Certified correlations of the spin-½ Ising–Heisenberg two-leg ladder with a field along z

Each cell n ∈ ℤ has spins aₙ and bₙ of length ½ (ħ = 1), and

H = Σₙ [aᶻₙaᶻₙ₊₁ + bᶻₙbᶻₙ₊₁ + 0.5 aₙ·bₙ − 0.75 (aᶻₙ + bᶻₙ)].

Bound the mean of O = aₙ·bₙ, averaged over n, in every ground state, and then other correlations.

Bounds, including those on probabilities, are rounded outwards (lower ones down, upper ones up). Widths and probabilities come from the printed bounds.

The spectrum of O runs from −0.75 to 0.25. A matrix-product state of bond dimension χ = 8 has energy at most U = −0.6567 per cell. A ground state of H is a trial state for H + tΣₙO, so if that operator's energy is at least L(t), then t⟨O⟩ ≥ L(t) − U.

For t = 0.25, that operator is the sum of the translates of

K = 0.5 aᶻ₁aᶻ₂ + 0.5 aᶻ₂aᶻ₃ + bᶻ₁bᶻ₂ + 0.25 a₁·b₁ + 0.5 a₂·b₂ − 0.25 aᶻ₁ − 0.5 aᶻ₂ − 0.25 bᶻ₁ − 0.5 bᶻ₂.

The lowest sectors of K begin at −(5 + 2√14)/16 ≈ −0.7802 for total Sᶻ = −½, −(5 + 2√14)/16 ≈ −0.7802 for ½ and −0.5625 for 3/2. So ⟨O⟩ ≥ (−0.781 + 0.6567)/0.25 ≥ −0.498.

For t = −0.25, take

K = 0.8 aᶻ₁aᶻ₂ + 0.2 aᶻ₂aᶻ₃ + bᶻ₁bᶻ₂ + 0.1 a₁·b₁ + 0.15 a₂·b₂ − 0.4 aᶻ₁ − 0.35 aᶻ₂ − 0.4 bᶻ₁ − 0.35 bᶻ₂.

The lowest sectors of K begin at −(9 + 2√337)/80 ≈ −0.5714 for total Sᶻ = −½, −(9 + 2√337)/80 ≈ −0.5714 for ½ and −0.4875 for 3/2. So ⟨O⟩ ≤ (−0.572 + 0.6567)/(−0.25) ≤ −0.338.

Averaged over translations, any state's density matrix on the consecutive sites a₁, b₁, a₂, b₂, a₃, b₃, a₄, b₄ (written a₁…b₄) has equal marginals on its first and last six spins. Minimizing the energy over all such matrices, at round values of t picked with hindsight from the optimization below, gives:

t | L(t) | ⟨O⟩
−0.2 | −0.5867 | ≤ −0.350
−0.1 | −0.6212 | ≤ −0.355
−0.05 | −0.6397 | ≤ −0.340
0.05 | −0.6792 | ≥ −0.450
0.1 | −0.7004 | ≥ −0.437
0.2 | −0.7455 | ≥ −0.444

With t optimized for each side, and shown rounded, the interval closes as follows. Each row rests on separate certificates, which are not printed. Widths are fractions of the operator's spectral range.

best cluster tried of each length, by L(0) | L(0) | best t (lower, upper) | ⟨O⟩ | width | time
a₁…b₂ | −0.685 | 0.484, −0.349 | −0.601 to −0.324 | 28% | 0.1 s
a₁…a₃ | −0.6637 | 0.194, −0.19 | −0.490 to −0.343 | 15% | 0.1 s
a₁…b₃ | −0.6637 | 0.194, −0.19 | −0.490 to −0.343 | 15% | 0.2 s
a₁…a₄ | −0.6590 | 0.109, −0.115 | −0.437 to −0.355 | 8.2% | 0.4 s
a₁…b₄ | −0.6590 | 0.109, −0.115 | −0.437 to −0.355 | 8.2% | 1 s

Without any U, a₁…b₄ allows −0.75 to 0.25; with U = −0.62499 (χ = 1), −0.556 to −0.249.

The same method bounds other means. The last two columns, from the density matrix that gives L(0) and from the trial state, are uncertified.

operator | spectral range | proved on a₁…b₄ | width | at L(0) | trial state
aᶻₙaᶻₙ₊₁ | 0.5 | −0.240 to −0.219 | 4.2% | −0.231 | −0.234
aₙ·bₙ | 1 | −0.437 to −0.355 | 8.2% | −0.395 | −0.379
aᶻₙ | 1 | −0.010 to 0.010 | 2.0% | 0.000 | 0.000
aᶻₙbᶻₙ | 0.5 | −0.25 to −0.2460 | 0.80% | −0.2500 | −0.2500
aˣₙbˣₙ + aʸₙbʸₙ | 1 | −0.187 to −0.104 | 8.3% | −0.145 | −0.129
bᶻₙaᶻₙ₊₁ | 0.5 | 0.219 to 0.240 | 4.2% | 0.231 | 0.234
bˣₙaˣₙ₊₁ + bʸₙaʸₙ₊₁ | 1 | −0.009 to 0.009 | 1.8% | 0.000 | 0.000
bᶻₙaᶻₙ₊₂ | 0.5 | −0.240 to −0.215 | 5.0% | −0.229 | −0.233
aᶻₙaᶻₙ₊₂ | 0.5 | 0.215 to 0.240 | 5.0% | 0.229 | 0.233

These averages over n have consequences. The spins aₙ and bₙ are entangled for at least some n, as −0.355 < −0.25, the limit for separable states, and form a singlet with mean probability 60.5 to 68.7%. The signs of ⟨aᶻₙ⟩ and ⟨bˣₙaˣₙ₊₁ + bʸₙaʸₙ₊₁⟩ stay open.